Sturmian bounds for H₆⁵⁺ as a piece of the triangular lattice

Nuclei 1–6, each of charge 1, are fixed in the xy plane at (0,0), (2,0), (3,1), (5,1), (6,2) and (8,2), with x in units of 0.6 and y in units of 0.6√3. An electron in ℝ³, at distances r₁, …, r₆ from them, has H = −½Δ − 1/r₁ − … − 1/r₆ in atomic units. We enclose its ground energy E.

Bounds are rounded outwards (lower ones down, upper ones up), and the ratios Mv/v up for E's lower bound and down for its upper one. Gaps and percentages of −E come from the printed bounds.

The point group C₂h makes the sites within {1,6}, {2,5} and {3,4} equivalent. The table gives the distances Rᵢⱼ, the potential of the other charges Zⱼ, and ⟨H⟩ (rounded up) in each nucleus's own 1s orbital. Distances, overlaps and matrices are shown rounded, but used unrounded.
site | to 1 | to 2 | to 3 | to 4 | to 5 | to 6 | Σ Zⱼ/Rᵢⱼ | 1s energy
1 | 0 | 1.2 | 2.08 | 3.17 | 4.16 | 5.23 | 2.06 | −2.36
2 | 1.2 | 0 | 1.2 | 2.08 | 3.17 | 4.16 | 2.70 | −2.84
3 | 2.08 | 1.2 | 0 | 1.2 | 2.08 | 3.17 | 2.94 | −3.06
Site 3 gives E ≤ −3.06, and merging all 6 units of charge gives E ≥ −18.

In the inner product of −½Δ + k²/2, k/rᵢ = Σₙ Pᵢₙ/n, where Pᵢₙ projects on the n² Sturmians of shell n about site i (hydrogen orbitals, all with exponent k). So H ≥ −k²/2 exactly when K = Σ ZᵢPᵢₙ/n is at most k (Birman–Schwinger). Past shell N, replacing 1/n by 1/(N+1) raises K and gives a lower bound on E, while replacing it by 0 gives an upper bound. As Σₙ Pᵢₙ = 1, either leaves a finite matrix.

For N = 1, K ≤ 3 + ½Σ ZᵢPᵢ₁, and that sum's nonzero eigenvalues are those of Mᵢⱼ = S(Rᵢⱼ)Zⱼ, with the overlap S(R) = (1+kR)e^(−kR). For a positive v, the top one lies between the least and greatest (Mv)ᵢ/vᵢ (Collatz–Wielandt). At k = 3.6, S(1.2) = 0.071, S(2.08) = 0.0048 and the rest are under 0.0005. Here are M, with its columns summed over equivalent sites, and a v:
M | 1,6 | 2,5 | 3,4 | v | Mv/v
1 | 1.000 | 0.071 | 0.005 | 1 | 1.076
2 | 0.071 | 1.000 | 0.076 | 1 | 1.147
3 | 0.005 | 0.076 | 1.071 | 1 | 1.152
So K ≤ 3 + 1.152/2 ≤ 3.6, and E ≥ −6.48.
For the upper bound, K ≥ Σ ZᵢPᵢ₁. At k = 1.8, S(1.2) = 0.364, S(2.08) = 0.112, S(3.17) = 0.022, S(4.16) = 0.0048 and S(5.23) = 0.00085. Here are M, with its columns summed over equivalent sites, and a v:
M | 1,6 | 2,5 | 3,4 | v | Mv/v
1 | 1.001 | 0.369 | 0.135 | 3 | 1.885
2 | 0.369 | 1.022 | 0.477 | 5 | 1.815
3 | 0.135 | 0.477 | 1.364 | 6 | 1.829
So K reaches 1.815 ≥ 1.8, and E ≤ −1.62.

More shells, with k tuned, give these bounds in interval arithmetic. Only functions invariant under C₂h are needed, as the ground state is positive.
N | functions | tail 6/(N+1) | lower | upper | gap/(−E) | time
1 | 3 | 3 | −6.37 | −1.65 | 135% | 20 ms
2 | 12 | 2 | −4.28 | −2.32 | 56% | 10 ms
3 | 30 | 3/2 | −3.76 | −2.83 | 27% | 20 ms
4 | 60 | 6/5 | −3.59 | −3.15 | 13% | 20 ms
6 | 168 | 6/7 | −3.510 | −3.415 | 2.7% | 40 ms
8 | 360 | 2/3 | −3.496 | −3.466 | 0.86% | 90 ms
12 | 1092 | 6/13 | −3.4901 | −3.4826 | 0.22% | 1.0 s
14 | 1680 | 2/5 | −3.4892 | −3.4843 | 0.14% | 2.4 s
From N = 8 to 14 the gap falls like N^−3.2. The upper bound passes site 3's −3.06 by N = 4. An uncertified Ritz calculation in 294 Gaussians gives −3.4874.

A cut only misprices the weight beyond it. Here, uncertified, are the N = 14 trial state's weights ⟨Pᵢₙ⟩ in percent, the Gaussians' ⟨1/rᵢ⟩ = −∂E/∂Zᵢ, and the same derivative of the N = 2 lower bound.
site | n=1 | 2 | 3 | 4 | 5 | 6 | n>6 | ⟨1/rᵢ⟩ | at N=2
1 | 2.0 | 7.3 | 17.1 | 23.1 | 20.8 | 13.8 | 15.9 | 0.430 | 0.877
2 | 14.9 | 22.9 | 26.3 | 18.9 | 9.0 | 3.9 | 4.1 | 0.722 | 1.14
3 | 39.0 | 33.5 | 17.8 | 6.3 | 1.7 | 0.6 | 1.1 | 1.08 | 1.37
So ⟨−½Δ⟩ ≈ −3.487 + 2×0.430 + 2×0.722 + 2×1.08 ≈ 0.98. Cutting only some sites from 8 shells to 2 drops the lower bound from −3.496 to −3.903 for {1,6} (12% of −E), −3.668 for {2,5} (4.9%) and −3.550 for {3,4} (1.5%).

Changing the charge of {1,6}, at N = 8:
charge | E
0.25 | [−2.867, −2.852]
0.5 | [−3.073, −3.054]
0.75 | [−3.283, −3.259]
1 | [−3.496, −3.466]
1.25 | [−3.718, −3.678]
1.5 | [−3.957, −3.897]
E is concave in it, with slope −2⟨1/r₁⟩. So the chords from 1 to 0.25 and 1.5 prove 0.39 ≤ ⟨1/r₁⟩ ≤ 0.491.